Temple's inequality by Wick ordering in two dimensions

(a) A particle in two dimensions has H = −∇² + V with V = x²y²/4 + y⁴/10 + x² + y² (ħ²/2m = 1). E₀ is its lowest energy. Enclose E₀ from the mean and variance of H in a Gaussian.
(b) As in (a), with V = x²y²/4 + y⁴/10 + 4x² + y².

Bounds are rounded outwards (lower ones down, upper ones up), and energy variances are rounded up. Gaps and percentages come from the rounded numbers as printed.

(a) The ground state is unchanged by every reversal of coordinates that keeps V; let E₁ be the next such level. With V₀ = x² + y²,
  V − V₀ = y⁴/10 + x²y²/4
V₀'s first such excited state is the one that grows as x² times its Gaussian, at 1 + 1 + 2 + 2 = 6, so E₁ ≥ 6 = ρ. If E₁ ≥ ρ, then (H − E₀)(H − ρ) ≥ 0, so a state of mean energy η < ρ and variance σ² gives Temple's bounds η − σ²/(ρ − η) ≤ E₀ ≤ η.

If a Gaussian φ² gives x the variance α, the Wick powers :x²: = x² − α, :x³: = x³ − 3αx and :x⁴: = x⁴ − 6αx² + 3α² are orthogonal, with ⟨(:xⁿ:)²⟩ = n!αⁿ. Mixed powers are their products. In them, the constant term of Hφ/φ is η and the rest gives σ².

Take φ = e^(−21x²/40 − 3y²/5), with variances (10/21, 5/12). Then
  Hφ/φ = x²y²/4 + y⁴/10 − 41x²/400 − 11y²/25 + 9/4
    = (1/4):x²y²: + (1/10):y⁴: + (1/600):x²: − (149/2100):y²: + 4273/2016
  σ² = (1/4)²(625/3969) + (1/10)²(625/864) + (1/600)²(200/441) + (149/2100)²(25/72) ≤ 0.0189
with 52% of that from :x²y²:. So η = 4273/2016 and E₀ ≥ 4273/2016 − 0.0189/(6 − 4273/2016) > 2.1146.

So 2.1146 ≤ E₀ ≤ 2.1196, a gap of 0.24% of the zero-point energy. Numerically (uncertified) E₀ ≈ 2.11742. On the same scale the lower bound misses it by 0.13%, and the upper by 0.10%.

(b) With V₀ = 4x² + y²,
  V − V₀ = y⁴/10 + x²y²/4
V₀'s first such excited state is the one that grows as y² times its Gaussian, at 2 + 1 + 2 + 2 = 7, so E₁ ≥ 7 = ρ.

Take φ = e^(−x² − 7y²/12), with variances (1/4, 3/7). Then
  Hφ/φ = x²y²/4 + y⁴/10 − 13y²/36 + 19/6
    = (1/4):x²y²: + (1/10):y⁴: + (3/28):x²: − (209/5040):y²: + 36383/11760
  σ² = (1/4)²(9/196) + (1/10)²(1944/2401) + (3/28)²(1/8) + (209/5040)²(18/49) ≤ 0.0131
with 62% of that from :y⁴:. So η = 36383/11760 and E₀ ≥ 36383/11760 − 0.0131/(7 − 36383/11760) > 3.0904.

So 3.0904 ≤ E₀ ≤ 3.0938, a gap of 0.11% of the zero-point energy. Numerically (uncertified) E₀ ≈ 3.09245. On the same scale the lower bound misses it by 0.066%, and the upper by 0.044%.